When does the finite-range well (1 − r)³ first bind in the d wave? Pointwise and averaged bounds

Take H = −∇² − g v(r) (ħ = 1, mass ½) in the continuum in three dimensions, with v(r) = (1 − r)³ for r < 1 and v = 0 beyond. Bound states with ℓ = 2 appear at g = g₁, g₂, …. Write the radial function at zero energy as r²f, and bound g₁ by iterating from f₀ = 1. Compare the start 1 − 5r⁴/9, and the case of ℓ = 3.

Bounds are rounded outwards (lower ones down, upper ones up), and Temple's parameter ρ is rounded down. Errors and gaps come from the printed numbers.

Let h = Gf be the bounded solution of −h″ − 6h′/r = v f on r ≤ 1 with h′(1) = −5h(1), which joins on to the radial function 1/r³ outside. G has a positive kernel and eigenvalues 1/gⱼ, so g₁ lies between the extremes of f/Gf for any positive f (Collatz–Wielandt). Put fₙ₊₁ = Gfₙ.

v f₀ = 1 − 3r + 3r² − r³
f₁ = 1/100 − r²/14 + r³/8 − r⁴/12 + r⁵/50
f₀/f₁ has its minimum 1/(1/100) = 100 at r = 0, and has its maximum 1/(1/4200) = 4200 at r = 1.
v f₁ = 1/100 − 3r/100 − 29r²/700 + 461r³/1400 − 113r⁴/168 + 1003r⁵/1400 − 87r⁶/200 + 43r⁷/300 − r⁸/50
f₂ = 3119/52920000 − r²/1400 + r³/800 + 29r⁴/25200 − 461r⁵/70000 + 113r⁶/11088 − 1003r⁷/117600 + 87r⁸/20800 − 43r⁹/37800 + r¹⁰/7500
f₁/f₂ has its minimum (1/100)/(3119/52920000) = 529200/3119 ≈ 169.67 at r = 0, and has its maximum (1/4200)/(43/90090000) = 21450/43 ≈ 498.84 at r = 1. Then f₃ and f₄ are found in the same way, but not written out.

G is symmetric, so aᵢ₊ⱼ = ∫₀¹ r⁶ v fᵢ fⱼ dr depends only on i + j, and each aₖ/aₖ₊₁ is a Rayleigh quotient above g₁.
a₀ = 1/7 − 3/8 + 1/3 − 1/10 = 1/840 ≈ 0.001190476
a₁ = 43/18018000 ≈ 2.386502×10⁻⁶, a₀/a₁ = 21450/43 ≈ 498.8372
a₂ ≈ 6.9395742×10⁻⁹, a₁/a₂ = 227908800/662723 ≈ 343.8975
a₃ ≈ 2.2792626×10⁻¹¹, a₂/a₃ ≈ 304.4658
a₄ ≈ 7.8555254×10⁻¹⁴, a₃/a₄ ≈ 290.1477

Temple's inequality needs a number ρ ≤ g₂. Here Tr G = ∫₀¹ r v dr/5 = 1/100 = 0.01, so g₁ ≤ a₁/a₂ ≤ 343.9 gives g₂ ≥ 1/(1/100 − 1/343.9) ≥ 141, which is no use, being below g₁. Likewise Tr G² = 473/26460000 ≈ 0.000017876 gives g₂ ≥ 325. Likewise Tr G³ ≈ 5.2777×10⁻⁸ gives g₂ ≥ 328. With ρ = 328, g₁ ≥ (ρaₖ₊₁ − aₖ)/(ρaₖ₊₂ − aₖ₊₁) if the numerator is positive, and k = 2 gives about (5.36407×10⁻¹⁰)/(2.97350×10⁻¹²). The row for fₙ gives the extremes of fₙ₋₁/fₙ, and then Temple's lower and Rayleigh's upper bound from the unrounded moments up to a₂ₙ, each pair with its relative gap.

iterate | least ratio | greatest | gap/g₁ | Temple | Rayleigh | gap/g₁
f₁ | 100 | 4200 | 1470% | none | 344 | open
f₂ | 169 | 499 | 118% | 180 | 291 | 40%
f₃ | 215 | 344 | 46% | 265 | 281.5 | 5.9%
f₄ | 243 | 305 | 22% | 276.2 | 279.66 | 1.2%

A validated node count gives 279.115 < g₁ < 279.116, and g₂ ≈ 574.0. Measured from the middle of that interval, the last step divided the least ratio's error by 1.8 and Rayleigh's by 4.4. Knowing g₂ ≥ 574 would raise Temple's bound at f₂ to 275.5, and cut its error from 36% to 1.3%.

Starting instead from f₀ = 1 − 5r⁴/9:
v f₀ = 1 − 3r + 3r² − r³ − 5r⁴/9 + 5r⁵/3 − 5r⁶/3 + 5r⁷/9
f₁ = 1109/113400 − r²/14 + r³/8 − r⁴/12 + r⁵/50 + 5r⁶/594 − 5r⁷/252 + 5r⁸/312 − 5r⁹/1134
f₀/f₁ has its minimum 1/(1109/113400) = 113400/1109 ≈ 102.25 at r = 0, and has its maximum (4/9)/(379/1801800) = 800800/379 ≈ 2112.9 at r = 1. Then f₂ is found in the same way, but not written out.
a₀ = 133013/141775920 ≈ 0.0009381918
a₁ ≈ 2.0701684×10⁻⁶, a₀/a₁ ≈ 453.1959
a₂ ≈ 6.1659435×10⁻⁹, a₁/a₂ ≈ 335.7424
So a₁/a₂ gives g₁ ≤ 336, an error of 20% instead of 23%, and f₁/f₂ lies between 171 and 474, a gap of 109% instead of 118%.

For ℓ = 3, the radial function is r³f, −h″ − 8h′/r = v f with h′(1) = −7h(1), and aᵢ₊ⱼ = ∫₀¹ r⁸ v fᵢ fⱼ dr. From f₀ = 1:
v f₀ = 1 − 3r + 3r² − r³
f₁ = 1/140 − r²/18 + r³/10 − 3r⁴/44 + r⁵/60
f₀/f₁ has its minimum 1/(1/140) = 140 at r = 0, and has its maximum 1/(1/13860) = 13860 at r = 1.
v f₁ = 1/140 − 3r/140 − 43r²/1260 + 109r³/420 − 353r⁴/660 + 571r⁵/990 − 39r⁶/110 + 13r⁷/110 − r⁸/60
f₂ = 1/34650 − r²/2520 + r³/1400 + 43r⁴/55440 − 109r⁵/25200 + 353r⁶/51480 − 571r⁷/97020 + 13r⁸/4400 − 13r⁹/15840 + r¹⁰/10200
f₁/f₂ has its minimum (1/140)/(1/34650) = 495/2 = 247.5 at r = 0, and has its maximum (1/13860)/(53/857656800) = 61880/53 ≈ 1167.5 at r = 1.
a₀ = 1/9 − 3/10 + 3/11 − 1/12 = 1/1980 ≈ 0.0005050505
a₁ = 53/122522400 ≈ 4.325740×10⁻⁷, a₀/a₁ = 61880/53 ≈ 1167.547
a₂ = 109/177280488000 ≈ 6.148449×10⁻¹⁰, a₁/a₂ = 996930/1417 ≈ 703.5498
a₃ ≈ 1.0544497×10⁻¹², a₂/a₃ ≈ 583.0955
a₄ ≈ 1.9666756×10⁻¹⁵, a₃/a₄ ≈ 536.1584
Tr G³ ≈ 1.0660×10⁻⁸ and g₁ ≤ a₁/a₂ ≤ 703.6 allow ρ = 504. That is too low for Temple's inequality at f₂, so the least value of f₁/f₂ and the quotient a₃/a₄ leave 247 ≤ g₁ ≤ 537.